Is there a bond in the 9lσ state of LiHe⁴⁺?

An electron in ℝ³ has H = −½Δ − 3/r_A − 2/r_B in atomic units, with A and B fixed R apart. In ξ = (r_A+r_B)/R and η = (r_B−r_A)/R, the level that becomes 9l in the united atom, 9lσ, has axial angular momentum m = 0, no node in ξ and 8 nodes in η. With its energy E(R), does W = E + 6/R have a well, or dip under its limit at infinite R?

Bounds are rounded outwards (lower ones down, upper ones up), with distances after "good to" rounded up. The percentage and the limit on t come from the printed numbers, and are rounded down.

The levels 1sσ, 2pσ, … differ only in η nodes and never cross. At large R the first 8 go to A's n = 1 to 5 and B's n = 1 to 3, so 9lσ ends at −1/8 on B (in a tie B's state is lower, as it feels the larger neighbour), with n = 4 and parabolic numbers n₁ = 0, n₂ = 3. There W ≈ −1/8 + 3/R − 27/R² − 234/R³ (uncertified), which repels at long range through the charges 3 and 1 of the fragments.

With E = −2p²/R², 2r_Ar_B(H−E) is the sum of X = −∂(ξ²−1)∂ + p²(ξ²−1) − 5Rξ on ξ > 1 and Y = −∂(1−η²)∂ + p²(1−η²) − Rη on |η| < 1. X's lowest eigenvalue α and Y's ninth β grow with p and cancel at the level, so 9lσ lies above a trial energy exactly when α + β > 0 there. On Laguerre and Legendre series, X and Y are diagonal plus a sum of squares. Dropping the squares beyond a cut gives exact floors under α and β, and zeroing the coefficients beyond it gives ceilings. At R = 30, cuts at N Laguerre and L Legendre terms give:
N | L | W ≥ | W ≤ | above −1/8?
2 | 10 | −0.2070 | −0.0138 | undecided
2 | 12 | −0.0999 | −0.0425 | yes
2 | 14 | −0.0645 | −0.0513 | yes
3 | 16 | −0.0536 | −0.0528 | yes

By the virial theorem the product RE falls as R grows, with slope −⟨−½Δ⟩. So a floor under E at R keeps W ≥ −1/8 inwards as far as (RE + 6)/(−1/8). From R = 150:
E(150) ≥ −0.147, so RW ≥ 150×(−0.147) + 6 = −16.05, good to 129.
E(129) ≥ −0.151, so RW ≥ 129×(−0.151) + 6 = −13.479, good to 108.
E(108) ≥ −0.156, so RW ≥ 108×(−0.156) + 6 = −10.848, good to 87.
E(87) ≥ −0.164, so RW ≥ 87×(−0.164) + 6 = −8.268, good to 67.
E(67) ≥ −0.177, so RW ≥ 67×(−0.177) + 6 = −5.859, good to 47.
E(47) ≥ −0.206, so RW ≥ 47×(−0.206) + 6 = −3.682, good to 30.
E(30) ≥ −0.253, so RW ≥ 30×(−0.253) + 6 = −1.59, good to 13.
E(13) ≥ −0.173, so RW ≥ 13×(−0.173) + 6 = 3.751, which isn't negative.
These 8 steps (0.1 s) prove W ≥ −1/8 for all R ≤ 150. They exclude neither a well above −1/8 nor one beyond 150. The 3/R alone would allow steps of 3/(1/8) ≈ 24; the first is 21, and the shortest but the last 17.

At R = 30, E ≤ −0.25297 lies at least 0.127 under −1/8, which is at least 63.5% of the repulsion 6/30. Multiplying both charges by t and dividing R by t multiplies E by t² and the repulsion by t³, so 9lσ would dip under its limit for t < 0.635.